Classical spins with Dzyaloshinskii–Moriya terms on the square bilayer, with J₁, D₁, J₁′ and J₂′

The infinite square bilayer consists of the integer points (x, y, z) with z = 0 or 1, with metric R² = x² + y² + z². Each site has a classical unit vector S in three dimensions, and each pair of class 1 has the energy J₁ S·S′ + D₁ n·(S×S′), each pair of class 1′ has the energy J₁′ S·S′ and each pair of class 2′ has the energy J₂′ S·S′. For the separation (x, y, z) from S to S′, n is the shortest integer vector along it.

class | R² | example | pairs per site
1 | 1 | (0,0,0) to (1,0,0), Δz = 0 | 2
1′ | 1 | (0,0,0) to (0,0,1), Δz = ±1 | 1/2
2′ | 2 | (0,0,0) to (1,1,0), Δz = 0 | 2

Bound the ground-state energy per site, E₀, for (J₁, D₁, J₁′, J₂′) = (−5, −4, 3, 1), (1, 6, −1, −1), (2, −1, −2, 1) and (5, 1, 1, 1).

Decimal bounds are rounded outwards (lower ones down, upper ones up). Gaps come from the printed bounds.

The Luttinger–Tisza method relaxes |S| = 1 on every site to ⟨|S|²⟩ = 1 on average. The energy is then a quadratic form in Fourier modes, so E₀ ≥ min λ(k), where λ is the lowest eigenvalue of Λ = ½ Σ M e^(ik·r), summed over the separations r from one sublattice to another, with M the matrix of a bond S·MS′. Here k·r = ux + vy, and the sublattices are those of (0,0,0) and (0,0,1). The nonzero upper entries are
Λ(1x,1x) = Λ(1y,1y) = Λ(1z,1z) = Λ(2x,2x) = Λ(2y,2y) = Λ(2z,2z) = J₁(cos u + cos v) + 2J₂′ cos u cos v
Λ(1x,1z) = Λ(2x,2z) = −D₁ i sin v
Λ(1x,2x) = Λ(1y,2y) = Λ(1z,2z) = (1/2)J₁′
Λ(1y,1z) = Λ(2y,2z) = D₁ i sin u

Symmetric points of the zone, with some exact eigenvalues, are:
k₁ = (0°, 0°): (4J₁ − J₁′ + 4J₂′)/2 (×3), (4J₁ + J₁′ + 4J₂′)/2 (×3)
k₂ = (180°, 0°): (−J₁′ − 4J₂′)/2 (×3), (J₁′ − 4J₂′)/2 (×3)
k₃ = (180°, 180°): (4J₂′ − 4J₁ − J₁′)/2 (×3), (J₁′ + 4J₂′ − 4J₁)/2 (×3)

For (−5, −4, 3, 1), the largest singular value of M is √41 in class 1, 3 in class 1′ and 1 in class 2′, so term by term E₀ ≥ −2·√41 − (1/2)·3 − 2·1 ≥ −16.31.
In floating point, λ = −19/2, −7/2, 21/2 at the symmetric points. The least found is −11.6237, at k = (39.3°, 39.3°). A grid of N steps along each reciprocal period misses at most B(2π/N)²/8, where B sums bounds on Λ's second derivatives in those phases. With B = 22, the grids N = 8, 64, 8192 (refined only where needed, in interval arithmetic) have the least λ = −11.5711, −11.6237, −11.62369, and so prove E₀ ≥ −13.3, −11.651, −11.6237, in 0.2 s.
Coplanar spins at azimuth k·r + φ on the site at r (one φ for each sublattice), with k = (39.3°, 39.3°), φ = (0°, 180°), all at polar angle 90° (as whenever none is given), turning right-handedly about (1,1,0) and averaged over a common phase, have energies per site, coupling by coupling, of (−7.7384, −3.5829, −3/2, 1.1977) and E ≤ −11.6236. So −11.6237 ≤ E₀ ≤ −11.6236. Relative to the size of the upper bound, the gaps were 40% (terms) and 0.00086% (Luttinger–Tisza, all from the grid and rounding).

For (1, 6, −1, −1), the largest singular value of M is √37 in class 1, 1 in class 1′ and 1 in class 2′, so term by term E₀ ≥ −2·√37 − (1/2)·1 − 2·1 ≥ −14.67.
Here λ = −1/2, 3/2, −9/2 at the symmetric points. The least found is −9.3977, at k = (112.6°, 112.6°). With B = 18, the grids N = 8, 64, 8192 have the least λ = −8.9853, −9.3976, −9.39766, and so prove E₀ ≥ −10.38, −9.420, −9.3977, in 0.1 s.
Coplanar spins with k = (−112.6°, 112.6°), φ = (0°, 0°), turning right-handedly about (1,−1,0) and averaged over a common phase, have energies (−0.76859, −7.83370, −1/2, −0.29537) and E ≤ −9.3976. So −9.3977 ≤ E₀ ≤ −9.3976. The gaps were 56% (terms) and 0.0011% (Luttinger–Tisza, all from the grid and rounding).

For (2, −1, −2, 1), the largest singular value of M is √5 in class 1, 2 in class 1′ and 1 in class 2′, so term by term E₀ ≥ −2·√5 − (1/2)·2 − 2·1 ≥ −7.48.
Here λ = 5, −3, −3 at the symmetric points. The least found is −4, at k = (180°, 90°). With B = 10, the grids N = 8, 64, 8192 each have the least λ = −4, and so prove E₀ ≥ −4.78, −4.013, −4.0001, in 0.1 s.
Coplanar spins with periods (2,0,0), (1,2,0), pointing along [0,0,1] at (0,0,0), (0,0,1); [0,0,−1] at (1,0,0), (1,0,1); [1,0,0] at (0,1,0), (0,1,1); [−1,0,0] at (1,1,0), (1,1,1), have energies (−2, −1, −1, 0) and E = −4. So −4.0001 ≤ E₀ ≤ −4. The gaps were 87% (terms) and 0.0025% (Luttinger–Tisza, all from the grid and rounding).

For (5, 1, 1, 1), the largest singular value of M is √26 in class 1, 1 in class 1′ and 1 in class 2′, so term by term E₀ ≥ −2·√26 − (1/2)·1 − 2·1 ≥ −12.70.
Here λ = 23/2, −5/2, −17/2 at the symmetric points. The least found is −8.6630, at k = (167°, 167°). With B = 16, the grids N = 8, 64, 8192 have the least λ = −17/2, −8.6623, −8.6630, and so prove E₀ ≥ −9.8, −8.682, −8.6631, in 0.3 s.
Coplanar spins with k = (−167°, 167°), φ = (0°, 180°), turning right-handedly about (1,−1,0) and averaged over a common phase, have energies (−9.7437, −0.3181, −1/2, 1.8988) and E ≤ −8.6630. So −8.6631 ≤ E₀ ≤ −8.6630. The gaps were 47% (terms) and 0.0012% (Luttinger–Tisza, all from the grid and rounding).